Randomly frozen atoms in a harmonic two-sublattice bcc lattice: the zero-point energy

Atoms of mass 1 on the infinite two-sublattice bcc lattice (A sites at the corners of cubes and B sites at their centres) have one displacement x each. An A site (1/2 of all) has 8 neighbours, and a B site has 8 neighbours. A bond costs ½K(x_i − x_j)², with K = 1. Independently, with probability 1/2, each A atom is frozen in place.
Bound the quantum ground-state energy per atom, e, with ħ = 1.

Bounds and ranges are rounded outwards (lower ends down, upper ends up). Gaps come from the printed bounds.

Let ξ = 1 or 0 be the factor on an A atom's inverse mass, so that ξ_k = ⟨ξᵏ⟩ = 1/2 for every k ≥ 1. With D the force-constant matrix in mass-weighted coordinates, e = ½ tr √D per atom. This is 1.387 to 1.388 if every ξ = 1. It is jointly concave in the ξ's and, as a trace norm, jointly convex in their square roots. By Jensen's inequality, the uniform crystal with ξ = 1/2 gives e ≤ 1.185, and that with ξ = 1/4 = ⟨√ξ⟩² gives e ≥ 1.042.

At most μ₀ = 3/4 mode per atom can have ω > 0. The moments μ_k = tr Dᵏ per atom are sums over closed walks on the atoms. Staying has the weight 8/m on A and 8/m on B, and stepping along a bond −K/m. Using one A atom j times brings a factor ξ_j:
μ₁ = 4 + 4ξ₁ = 6
μ₂ = 32 + 8ξ₁ + 32ξ₂ = 52
μ₃ = 256 + 96ξ₁ + 96ξ₂ + 256ξ₃ = 480
μ₄ = 2048 + 1024ξ₁ + 1088ξ₂ + 152ξ₁² + 1024ξ₃ + 2048ξ₄ = 4678

Now 2e sums ω over the modes, and μ_k sums ω²ᵏ. By Hölder's inequality, e ≤ ½√(μ₀μ₁) ≤ 1.0607 and e ≥ ½√(μ₁³/μ₂) ≥ 1.0190. Polynomials that are nonnegative for ω ≥ 0 and have no odd power beyond ω, summed over the modes, do better:
(ω − 3)⁴(ω² + 12ω + 45) = ω⁶ − 45ω⁴ + 1215ω² − 3888ω + 3645 ≥ 0, so 7776e ≤ 3645μ₀ + 1215μ₁ − 45μ₂ + μ₃, or e ≤ 1.0499.
ω(ω − 3)⁴(ω³ + 12ω² + 52.2ω + 86.4) = ω⁸ − 37.8ω⁶ + 567ω⁴ − 5103ω² + 6998.4ω ≥ 0, so 13996.8e ≥ 5103μ₁ − 567μ₂ + 37.8μ₃ − μ₄, or e ≥ 1.0430.

Such polynomials with n double roots need the moments up to μ_2n, and the best roots are Gauss nodes. The moments are exact, from an expansion in the fluctuations of ξ with the listed number of terms.
n | μ_2n/μ_(2n−1) | terms | e ≥ | e ≤ | gap/upper bound | seconds from n − 1 to n
2 | 9.75 | 221 | 1.0443 | 1.0494 | 0.49% | 0.003
3 | 10.7 | 1331 | 1.04772 | 1.04851 | 0.075% | 0.006
4 | 11.5 | 7318 | 1.048262 | 1.048425 | 0.016% | 0.02
5 | 12.0 | 39038 | 1.048378 | 1.048412 | 0.0032% | 0.08
6 | 12.5 | 200664 | 1.048401 | 1.048410 | 0.00086% | 0.5
In all, 1.048401 ≤ e ≤ 1.048410.

At other probabilities, with n = 6:
probability | μ₁ | μ₂ | e ≥ | e ≤
0.1 | 7.6 | 68 | 1.319687 | 1.319914
0.25 | 7 | 62 | 1.218254 | 1.218326
0.75 | 5 | 42 | 0.877957 | 0.877958
0.9 | 4.4 | 36 | 0.775489 | 0.775490